A sum of squares for two coupled anharmonic coordinates

(a) A particle in two dimensions has H = −∇² + V with V = y⁴ + 9x² − 2xy + y²/4 (ħ²/2m = 1). E₀ is its lowest energy. Enclose E₀ between a sum of squares and a Gaussian.
(b) As in (a), with V = y⁴ + 9x² − 4xy + y²/4.
(c) As in (a), with V = y⁴ + 9x² − 9xy + y²/4.

Bounds are rounded outwards (lower ones down, upper ones up). Gaps and percentages come from the rounded numbers as printed.

(a) For any real vector field W, H = ΣAᵢ†Aᵢ + U with Aᵢ = ∂ᵢ + Wᵢ and U = V + div W − |W|². So E₀ ≥ min U.

W = (x, y) has div W = 2 and |W|² = x² + y², so
  U = y⁴ + 8x² − 2xy − 3y²/4 + 2
    = (y² − 7/16)² + 8(x − y/8)² + 463/256
and E₀ ≥ 463/256 > 1.80.

W = (5x/2, y) has div W = 7/2 and |W|² = 25x²/4 + y², so
  U = y⁴ + 11x²/4 − 2xy − 3y²/4 + 7/2
    = (y² − 5/8)² + (11/4)(x − 4y/11)² + 3y²/22 + 199/64
and E₀ ≥ 199/64 > 3.10.

W = (89x/30 − y/4, 11y/10 − x/4) has div W = 61/15 and |W|² = 31909x²/3600 − 61xy/30 + 509y²/400, so
  U = y⁴ + 491x²/3600 + xy/30 − 409y²/400 + 61/15
    = (y² − 17/32)² + (491/3600)(x + 60y/491)² + 466y²/12275 + 58129/15360
and E₀ ≥ 58129/15360 > 3.78.

Upper bound. Let ψ² be Gaussian with covariance C = [[α, κ], [κ, β]] and mean 0, so that its kinetic energy is tr C⁻¹/4. Here ⟨V⟩ = 3β² + 9α − 2κ + β/4. With α = 1/6, β = 1/3 and κ = 0, E₀ ≤ (3/2 + 3/4) + (1/3 + 3/2 + 1/12) = 25/6 < 4.17.

So 3.78 ≤ E₀ ≤ 4.17, a gap of 9.5% of the zero-point energy. Numerically (uncertified) E₀ ≈ 4.123. On the same scale the lower bounds 1.80, 3.10 and 3.78 miss it by 56%, 25% and 8.3%, and the upper by 1.1%.

(b) W = (x, y) has div W = 2 and |W|² = x² + y², so
  U = y⁴ + 8x² − 4xy − 3y²/4 + 2
    = (y² − 5/8)² + 8(x − y/4)² + 103/64
and E₀ ≥ 103/64 > 1.60.

W = (5x/2, y/2) has div W = 3 and |W|² = 25x²/4 + y²/4, so
  U = y⁴ + 11x²/4 − 4xy + 3
    = (y² − 8/11)² + (11/4)(x − 8y/11)² + 299/121
and E₀ ≥ 299/121 > 2.47.

W = (47x/16 − y/2, y − x/2) has div W = 63/16 and |W|² = 2273x²/256 − 63xy/16 + 5y²/4, so
  U = y⁴ + 31x²/256 − xy/16 − y² + 63/16
    = (y² − 51/100)² + (31/256)(x − 8y/31)² + 37y²/3100 + 18387/5000
and E₀ ≥ 18387/5000 > 3.67.

Upper bound. Here ⟨V⟩ = 3β² + 9α − 4κ + β/4. With α = 1/6, β = 1/3 and κ = 1/30, E₀ ≤ (75/49 + 75/98) + (1/3 + 3/2 − 2/15 + 1/12) = 11993/2940 < 4.08.

So 3.67 ≤ E₀ ≤ 4.08, a gap of 10% of the zero-point energy (4.05). Numerically (uncertified) E₀ ≈ 4.040. On the same scale the lower bounds 1.60, 2.47 and 3.67 miss it by 60%, 39% and 9.1%, and the upper by 0.99%.

(c) W = (x/2, y/2) has div W = 1 and |W|² = x²/4 + y²/4, so
  U = y⁴ + 35x²/4 − 9xy + 1
    = (y² − 5/4)² + (35/4)(x − 18y/35)² + 13y²/70 − 9/16
and E₀ ≥ −9/16 > −0.57.

W = (27x/10 − 6y/5, 9y/10 − 6x/5) has div W = 18/5 and |W|² = 873x²/100 − 216xy/25 + 9y²/4, so
  U = y⁴ + 27x²/100 − 9xy/25 − 2y² + 18/5
    = (y² − 11/10)² + (27/100)(x − 2y/3)² + 2y²/25 + 239/100
and E₀ ≥ 239/100 = 2.39.

Upper bound. Here ⟨V⟩ = 3β² + 9α − 9κ + β/4. With α = 1/4, β = 1/2 and κ = 1/6, E₀ ≤ (9/7 + 9/14) + (3/4 + 9/4 − 3/2 + 1/8) = 199/56 < 3.56.

So 2.39 ≤ E₀ ≤ 3.56, a gap of 26% of the zero-point energy (4.42). Numerically (uncertified) E₀ ≈ 3.417. On the same scale the lower bounds −0.57 and 2.39 miss it by 90% and 23%, and the upper by 3.2%.